Smearing bounds for a quantum plasma of two species

Point charges Z fill space on a rigid background of charge density −3/(4πr_s³), with Coulomb forces, in Hartree units. We bound the ground-state energy per particle, ε, at r_s = 0.04, 0.4, 2 and 15.

Species | Fixed share | Z | Mass | Statistics
A | 0.3 | 4 | 1 | Fermi, one flavour
B | 0.7 | 5 | 3 | Fermi, one flavour

Bounds are rounded outwards (lower ones down, upper ones up) unless marked ≈, and each species' trial energy is rounded up. Gaps come from the printed numbers.

Following Lieb and Narnhofer, smear each charge over a radius R, with a share Q(y) of it within yR. By Newton's theorem that lowers the repulsion, and with the self-energies Z²α/R added the electrostatic energy is positive. Here α = (1 + ∫₀¹Q²/y² dy)/2. The background costs ZβR²/(2r_s³) more, with β = ∫₀¹y² dQ. The best R = r_s∛(Zα/β) bounds the potential energy by −cZ^(5/3)/r_s, where c = (3/2)∛(α²β).

(a) The density ∝ y(1 + 3y²)(1 − y) has Q = (35/17)y⁴ − (28/17)y⁵ + (70/17)y⁶ − (60/17)y⁷, so Q²/y² = (1225/289)y⁶ − (1960/289)y⁷ + (5684/289)y⁸ − (8120/289)y⁹ + (8260/289)y¹⁰ − (8400/289)y¹¹ + (3600/289)y¹². Then 2α = 1 + 175/289 − 245/289 + 5684/2601 − 812/289 + 8260/3179 − 700/289 + 3600/3757 = 471541/371943, and β = 70/51 − 20/17 + 105/34 − 140/51 = 55/102. So ∛(α/β) = 1.055 and c ≤ 0.9010.

(b) The density ∝ y³(1 + 2y³) has Q = (3/7)y⁶ + (4/7)y⁹, so Q²/y² = (9/49)y¹⁰ + (24/49)y¹³ + (16/49)y¹⁶. Then 2α = 1 + 9/539 + 12/343 + 16/833 = 68688/64141, and β = 9/28 + 36/77 = 243/308. So ∛(α/β) = 0.8788 and c ≤ 0.9140.

(c) The density ∝ (1 + y³)(1 − y⁴) has Q = (35/27)y³ + (35/54)y⁶ − (5/9)y⁷ − (7/18)y¹⁰, so Q²/y² = (1225/729)y⁴ + (1225/729)y⁷ − (350/243)y⁸ + (1225/2916)y¹⁰ − (140/81)y¹¹ + (25/81)y¹² − (245/486)y¹⁴ + (35/81)y¹⁵ + (49/324)y¹⁸. Then 2α = 1 + 245/729 + 1225/5832 − 350/2187 + 1225/32076 − 35/243 + 25/1053 − 49/1458 + 35/1296 + 49/6156 = 124103483/95073264, and β = 7/9 + 35/72 − 35/81 − 35/108 = 329/648. So ∛(α/β) = 1.087 and c ≤ 0.9004.

The uniform ball has α = β = 3/5 and c = 9/10, the best of these. Here ⟨Z^(5/3)⟩ = 0.3 × 10.079 + 0.7 × 14.620 = 13.258, which one radius for all would raise to ∛(⟨Z²⟩²⟨Z⟩) = ∛(22.3² × 4.7) = 13.271. Ideal Fermi seas bound the kinetic energy by (0.3 × 0.28014 + 0.7 × 0.16428)/r_s² ≈ 0.19904/r_s². From above, fermions take the best of a Fermi sea and a polarized determinant of Gaussians on a bcc lattice. The species are either mixed but independent, or apart in neutral domains, and the table has each one's energy per particle.

r_s | 0.04 | 0.4 | 2 | 15
ε ≥, uniform balls of one radius | −174.2 | −28.62 | −5.923 | −0.7954
ε ≥, (a) | −174.3 | −28.62 | −5.923 | −0.7955
ε ≥, (b) | −178.6 | −29.06 | −6.010 | −0.8070
ε ≥, (c) | −174.1 | −28.60 | −5.919 | −0.7950
ε ≥, uniform balls with R ∝ ∛Z | −174.0 | −28.59 | −5.917 | −0.7946
A mixed | 82.9 (sea) | −8.36 (crystal) | −2.327 (crystal) | −0.3557 (crystal)
B mixed | −88.5 (sea) | −23.06 (crystal) | −5.344 (crystal) | −0.7627 (crystal)
ε ≤, mixed | −37.0 | −18.65 | −4.438 | −0.6406
A apart | 289.6 (sea) | −10.81 (crystal) | −3.451 (crystal) | −0.5503 (crystal)
B apart | −86.0 (sea) | −25.06 (crystal) | −5.864 (crystal) | −0.8399 (crystal)
ε ≤, apart | 26.7 | −20.78 | −5.140 | −0.7530
best gap/(0.9⟨Z^(5/3)⟩/r_s) | 46% | 26% | 13% | 5.2%